From DQG towards DQG+T1+T2, one inequality at a time: bromoacetylene (HCCBr) with C2–Br at 2.6 Å, (10e, 8o)

The model geometry is linear, with these bond lengths in Å: C1–C2 1.21; C2–Br 1.78; C1–H 1.07. From there C2–Br is set to 2.6 Å, the pieces moving rigidly. H is the Coulomb Hamiltonian of 10 electrons in the 8 natural orbitals of a ¹A₁ CASSCF/def2-SVP solution, with 19 inner orbitals (12 a₁, 1 a₂, 3 b₁, 3 b₂) kept full. This finite model is defined by its integrals in double precision, and its lower bounds say nothing about the continuum.

Orbitals (C2v labels; main atomic weights):
1 (b₁), 2 (b₂): Br 4pπ
3 (b₁), 4 (b₂): π(C1–C2); C2 2p 50%, C1 2p 50%
5 (a₁): σ(C2–Br); Br 4p 50%, C2 2p 29%
6 (a₁): σ*(C2–Br); Br 4p 50%, C2 2p 28%
7 (b₁), 8 (b₂): π*(C1–C2); C1 2p 50%, C2 2p 50%

The determinant Φ with occupations |22222000⟩ lies at −2648.1388 hartree. E is H's lowest singlet eigenvalue, in millihartree (mEh) from there, and −E will be called the correlation energy. Starting from the DQG lower bound, how much does each short violated inequality of type T1 or T2 buy?

Energy bounds are rounded outwards (lower ones down, upper ones up). The gaps and percentages that follow come from the printed numbers.

⟨H⟩ is linear in the one- and two-electron density matrices (the moments), so its minimum under conditions that every state obeys is a lower bound, here certified in interval arithmetic. The minimizing moments are called the optimum. With annihilators a, occupations n = a†a and their total N, ⟨B†B⟩ ≥ 0 for any linear combination B of monomials aa (D), a†a† (Q) or a†a (G). For aaa (T1) or a†aa (T2), the three-electron terms cancel in ⟨B†B + BB†⟩ ≥ 0. The moments are spin-invariant, and obey the sum rules ⟨X(N − 10)⟩ = ⟨XS_z⟩ = 0 for X = 1 or a†a.

Full CI (326 ¹A₁ functions) gives a state Ψ with the leading weights |22222000⟩ 0.822, |22220200⟩ 0.095, |22112011⟩ 0.019, |22022020⟩ 0.016, |22202002⟩ 0.016, |22121110⟩ 0.0099 and occupations 1.999, 1.999, 1.926, 1.926, 1.774, 0.227, 0.075, 0.075. Ψ proves E ≤ −142.302 and is numerically exact, so a lower bound's gap to that is its own slack. DQG gives E ≥ −154.96, a gap of 8.9% of the correlation energy, and DQG+T1+T2 gives E ≥ −143.396 (0.77%, in 4.3 s). Each step below finds a few monomials that expose a violation in the last optimum, imposes the condition on all their combinations (a small block of its matrix), and minimizes again. Progress is given as a share of the way from DQG to DQG+T1+T2. Moments are uncertified, and those of the DQG optimum include the occupations 1.996, 1.996, 1.900, 1.900, 1.766, 0.267, 0.087, 0.087.

Step 1. The optimum violates T1 on orbitals 3 [π(C1–C2)], 5 [σ(C2–Br)], 6 [σ*(C2–Br)] and 7 [π*(C1–C2)]. Take B₁ = a₆↓a₆↑a₃↑ and B₂ = a₇↓a₆↑a₅↑ (braces are anticommutators).
rounded mean of | Ψ | DQG
{B₁†, B₁} = n₃↑n₆↑n₆↓ + (1−n₃↑)(1−n₆↑)(1−n₆↓) = 1 − n₃↑ − n₆↑ − n₆↓ + n₃↑n₆↑ + n₃↑n₆↓ + n₆↑n₆↓ | 0.127 | 0.131
{B₂†, B₂} = n₅↑n₆↑n₇↓ + (1−n₅↑)(1−n₆↑)(1−n₇↓) | 0.009 | 0.001
{B₁†, B₂} = [n₆↑ + (1−n₆↑)]a†₃↑a†₆↓a₇↓a₅↑ = a†₃↑a†₆↓a₇↓a₅↑ | 0.026 | 0.035
In the last column the cross term's size exceeds the Cauchy–Schwarz limit √(0.131×0.001) = 0.011. For B = B₁ − 3B₂, ⟨B†B + BB†⟩ = 0.131 + 9×0.001 − 6×0.035 = −0.070, against 0.052 in Ψ. Then E ≥ −154.44, up by 0.52, and 4.5% of the way.

Step 2. The optimum violates T1 on orbitals 3, 4 [π(C1–C2)] and 7 [π*(C1–C2)]. Take B₁ = a₇↑a₄↓a₃↑ and B₂ = a₇↓a₄↑a₃↑.
rounded mean of | Ψ | after step 1
{B₁†, B₁} = n₃↑n₄↓n₇↑ + (1−n₃↑)(1−n₄↓)(1−n₇↑) = 1 − n₃↑ − n₄↓ − n₇↑ + n₃↑n₄↓ + n₃↑n₇↑ + n₄↓n₇↑ | 0.005 | 0.001
{B₂†, B₂} = n₃↑n₄↑n₇↓ + (1−n₃↑)(1−n₄↑)(1−n₇↓) | 0.008 | −0.003
{B₁†, B₂} = [n₃↑ + (1−n₃↑)]a†₄↓a†₇↑a₇↓a₄↑ = a†₄↓a†₇↑a₇↓a₄↑ | 0.003 | 0.009
The last column's −0.003 for B₂ is already impossible, and the cross term makes it worse. For B = B₁ − B₂, ⟨B†B + BB†⟩ = 0.001 − 0.003 − 2×0.009 = −0.020, against 0.007 in Ψ. Then E ≥ −154.18, up by 0.26, and 6.7% of the way.

Step 3. The optimum violates T1 on orbitals 4 [π(C1–C2)], 5 [σ(C2–Br)], 6 [σ*(C2–Br)] and 8 [π*(C1–C2)]. Take B₁ = a₆↑a₄↓a₄↑ and B₂ = a₈↑a₅↓a₄↑.
rounded mean of | Ψ | after step 2
{B₁†, B₁} = n₄↑n₄↓n₆↑ + (1−n₄↑)(1−n₄↓)(1−n₆↑) = 1 − n₄↑ − n₄↓ − n₆↑ + n₄↑n₄↓ + n₄↑n₆↑ + n₄↓n₆↑ | 0.121 | 0.129
{B₂†, B₂} = n₄↑n₅↓n₈↑ + (1−n₄↑)(1−n₅↓)(1−n₈↑) | 0.007 | 0.001
{B₁†, B₂} = [n₄↑ + (1−n₄↑)]a†₄↓a†₆↑a₈↑a₅↓ = a†₄↓a†₆↑a₈↑a₅↓ | −0.026 | −0.035
In the last column the cross term's size exceeds the Cauchy–Schwarz limit √(0.129×0.001) = 0.011. For B = B₁ + 3B₂, ⟨B†B + BB†⟩ = 0.129 + 9×0.001 − 6×0.035 = −0.072, against 0.028 in Ψ. Then E ≥ −153.99, up by 0.19, and 8.4% of the way.

Step 4. The optimum violates T1 on orbitals 3 [π(C1–C2)], 5 [σ(C2–Br)], 6 [σ*(C2–Br)] and 7 [π*(C1–C2)]. Take B₁ = a₆↑a₃↓a₃↑ and B₂ = a₇↑a₅↓a₃↑.
rounded mean of | Ψ | after step 3
{B₁†, B₁} = n₃↑n₃↓n₆↑ + (1−n₃↑)(1−n₃↓)(1−n₆↑) = 1 − n₃↑ − n₃↓ − n₆↑ + n₃↑n₃↓ + n₃↑n₆↑ + n₃↓n₆↑ | 0.121 | 0.125
{B₂†, B₂} = n₃↑n₅↓n₇↑ + (1−n₃↑)(1−n₅↓)(1−n₇↑) | 0.007 | −0.003
{B₁†, B₂} = [n₃↑ + (1−n₃↑)]a†₃↓a†₆↑a₇↑a₅↓ = a†₃↓a†₆↑a₇↑a₅↓ | 0.026 | 0.034
The last column's −0.003 for B₂ is already impossible, and the cross term makes it worse. For B = B₁ − 3B₂, ⟨B†B + BB†⟩ = 0.125 − 9×0.003 − 6×0.034 = −0.106, against 0.028 in Ψ. Then E ≥ −153.01, up by 0.98, and 17% of the way.

Step 5. The optimum violates T1 on orbitals 4 [π(C1–C2)], 5 [σ(C2–Br)], 6 [σ*(C2–Br)] and 8 [π*(C1–C2)]. Take B₁ = a₆↓a₆↑a₄↑ and B₂ = a₈↓a₆↑a₅↑.
rounded mean of | Ψ | after step 4
{B₁†, B₁} = n₄↑n₆↑n₆↓ + (1−n₄↑)(1−n₆↑)(1−n₆↓) = 1 − n₄↑ − n₆↑ − n₆↓ + n₄↑n₆↑ + n₄↑n₆↓ + n₆↑n₆↓ | 0.127 | 0.129
{B₂†, B₂} = n₅↑n₆↑n₈↓ + (1−n₅↑)(1−n₆↑)(1−n₈↓) | 0.009 | 0.001
{B₁†, B₂} = [n₆↑ + (1−n₆↑)]a†₄↑a†₆↓a₈↓a₅↑ = a†₄↑a†₆↓a₈↓a₅↑ | −0.026 | −0.032
In the last column the cross term's size exceeds the Cauchy–Schwarz limit √(0.129×0.001) = 0.011. For B = B₁ + 3B₂, ⟨B†B + BB†⟩ = 0.129 + 9×0.001 − 6×0.032 = −0.054, against 0.052 in Ψ. Then E ≥ −152.72, up by 0.29, and 19% of the way.

Step 6. The optimum violates T1 on orbitals 4 [π(C1–C2)] and 8 [π*(C1–C2)]. For B = a₈↑a₄↓a₄↑, {B†, B} = n₄↑n₄↓n₈↑ + (1−n₄↑)(1−n₄↓)(1−n₈↑) = 1 − n₄↑ − n₄↓ − n₈↑ + n₄↑n₄↓ + n₄↑n₈↑ + n₄↓n₈↑ has the mean 0.001 in Ψ, but −0.003 in that optimum. Then E ≥ −152.66, up by 0.06, and 20% of the way.

Step 7. The optimum violates T1 on orbitals 3 [π(C1–C2)] and 7 [π*(C1–C2)]. For B = a₇↑a₃↓a₃↑, {B†, B} = n₃↑n₃↓n₇↑ + (1−n₃↑)(1−n₃↓)(1−n₇↑) = 1 − n₃↑ − n₃↓ − n₇↑ + n₃↑n₃↓ + n₃↑n₇↑ + n₃↓n₇↑ has the mean 0.001 in Ψ, but −0.003 in that optimum. Then E ≥ −152.60, up by 0.06, and 20% of the way.

Step 8. The optimum violates T1 on orbitals 3, 4 [π(C1–C2)] and 8 [π*(C1–C2)]. Take B₁ = a₈↓a₄↑a₃↑ and B₂ = a₈↑a₄↑a₃↓.
rounded mean of | Ψ | after step 7
{B₁†, B₁} = n₃↑n₄↑n₈↓ + (1−n₃↑)(1−n₄↑)(1−n₈↓) = 1 − n₃↑ − n₄↑ − n₈↓ + n₃↑n₄↑ + n₃↑n₈↓ + n₄↑n₈↓ | 0.0079 | 0.0026
{B₂†, B₂} = n₃↓n₄↑n₈↑ + (1−n₃↓)(1−n₄↑)(1−n₈↑) | 0.0054 | 0.0023
{B₁†, B₂} = [n₄↑ + (1−n₄↑)]a†₃↑a†₈↓a₈↑a₃↓ = a†₃↑a†₈↓a₈↑a₃↓ | 0.0034 | 0.0063
In the last column the cross term's size exceeds the Cauchy–Schwarz limit √(0.0026×0.0023) = 0.0024. For B = B₁ − B₂, ⟨B†B + BB†⟩ = 0.0026 + 0.0023 − 2×0.0063 = −0.0077, against 0.0065 in Ψ. Then E ≥ −152.55, up by 0.05, and 21% of the way.

Some later steps, taken in the same way:
step | type | the block's lowest eigenvalue | E ≥ | of the way | gap over −E
10 | T1 | −0.0024 | −152.32 | 23% | 7.0%
15 | T2 | −0.0030 | −151.78 | 27% | 6.7%
20 | T2 | −0.0012 | −151.35 | 31% | 6.4%
30 | T1 | −0.00082 | −150.86 | 35% | 6.0%
40 | T2 | −0.0018 | −150.38 | 40% | 5.7%

At step 10, withdrawing the block of step 1, 2, 3, 4, 5, 6, 7 or 8 would cost 0.13, 0.12, 0.82, 1.04, 0.27, 0.08, under 0.01 or 0.06 mEh. After step 40, the whole matrices still have an eigenvalue of −0.0059 in T1 and −0.011 in T2.